Quantum Max Cut on a graph with 8 vertices and 13 edges

On 8 qubits, hᵢⱼ = (1 − SWAPᵢⱼ)/2 projects on a singlet. Bound the top eigenvalue λ of Σ hᵢⱼ over the 13 edges 1–2, 1–6, 1–7, 2–3, 2–5, 3–4, 3–7, 4–5, 4–8, 5–6, 6–7, 6–8, 7–8.

Bounds are rounded outwards (lower ones down, upper ones up). Percentages come from the printed bounds, and the share of λ that the matching achieves is rounded down.

Any state's score bounds λ from below. A maximum cut, {1,3,5,8} | {2,4,6,7}, misses 6–7, and scores 12/2 as a product state. Singlets on the matching 1–6, 2–5, 3–7, 4–8 leave 1/4 on the other edges, and score 4 + 9/4 = 6.25.

From above, a star of d edges has Σh ≤ (d+1)/2, so the positive parts of 2⟨h⟩ − 1 form a fractional matching. Its dual, yᵢ + yⱼ ≥ 1 with y = 1/2 on every vertex, gives λ ≤ (13 + 4)/2 = 8.5.

Squares of Hermitian operators are nonnegative, and expand by h² = h and {hᵢⱼ, hᵢₖ} = (hᵢⱼ + hᵢₖ − hⱼₖ)/2. Images are under the 4 symmetries generated by (3 5)(6 7) and (1 8)(2 4).
  (2 − (h₁₂ + h₁₆ + h₁₇))² = 4 − 2(h₁₂ + h₁₆ + h₁₇) − 0.5(h₂₆ + h₂₇ + h₆₇), weight 168, 2 images
  (7 − 4h₁₂ − 3(h₂₃ + h₂₅))² = 49 − 28h₁₂ − 22.5(h₂₃ + h₂₅) − 6(h₁₃ + h₁₅) − 4.5h₃₅, weight 10, 2 images
  (2 − (h₂₃ + h₃₄ + h₃₇))² = 4 − 2(h₂₃ + h₃₄ + h₃₇) − 0.5(h₂₄ + h₂₇ + h₄₇), weight 196, 2 images
  (9 − 4(h₁₆ + h₅₆ + h₆₇ + h₆₈))² = 81 − 32(h₁₆ + h₅₆ + h₆₇ + h₆₈) − 8(h₁₅ + h₁₇ + h₁₈ + h₅₇ + h₅₈ + h₇₈), weight 7, 2 images
The weighted sum is ≥ 0, with constant 2×168×4 + 2×10×49 + 2×196×4 + 2×7×81 = 5026. Dropping non-edges, each coefficient of −h should reach 616:
  1–2, 4–8: 168×2 + 10×28 = 616
  1–6, 1–7, 6–8, 7–8: 168×2 + 7×32 + 7×8 = 616
  2–3, 2–5, 3–4, 4–5: 10×22.5 + 196×2 = 617
  3–7, 5–6: 196×2 + 7×32 = 616
  6–7: 2×168×0.5 + 2×7×32 = 616
So λ ≤ 5026/616 < 8.1591.

Diagonalization certifies 7.85991 ≤ λ ≤ 7.85992. Measured from the lower end, the stars are 8.1% off and these squares 3.8%. At level k of a hierarchy, a semidefinite program finds the best sum of squares of degree-k polynomials in Paulis or swaps:
  Pauli level 1 (12 moments): λ ≤ 11.5001, 46% off
  swap level 1 (78 moments): λ ≤ 7.9133, 0.68% off
  Pauli level 2 (78 moments): λ ≤ 7.8779, 0.23% off
  swap level 1 plus products of two edges (206 moments, 0.2 s): λ ≤ 7.85992, <0.001% off

Uncertified ⟨h⟩ at swap level 1 (in brackets, the top eigenstate), for one edge of each symmetry class: 0.68 (0.67) on 1–2, 0.64 (0.64) on 1–6, 0.64 (0.64) on 2–3, 0.69 (0.69) on 3–7, 0.06 (0.06) on 6–7.

Total spin 4 scores 0. For each lower total spin S, the top eigenvalue, and its bound from swap level 1 with ⟨hS²⟩ = S(S+1)⟨h⟩ imposed:
  S = 3, irrep [7,1], dimension 8 − 1 = 7: 3; bound 3.003
  S = 2, irrep [6,2], dimension 28 − 8 = 20: 5.444; bound 5.515
  S = 1, irrep [5,3], dimension 56 − 28 = 28: 7.029; bound 7.127
  S = 0, irrep [4,4], dimension 70 − 56 = 14: 7.860; bound 7.911
Only S = 0 has a bound reaching λ.

By the printed squares alone, the matching achieves 6.25/8.1591 ≥ 76.6% of λ.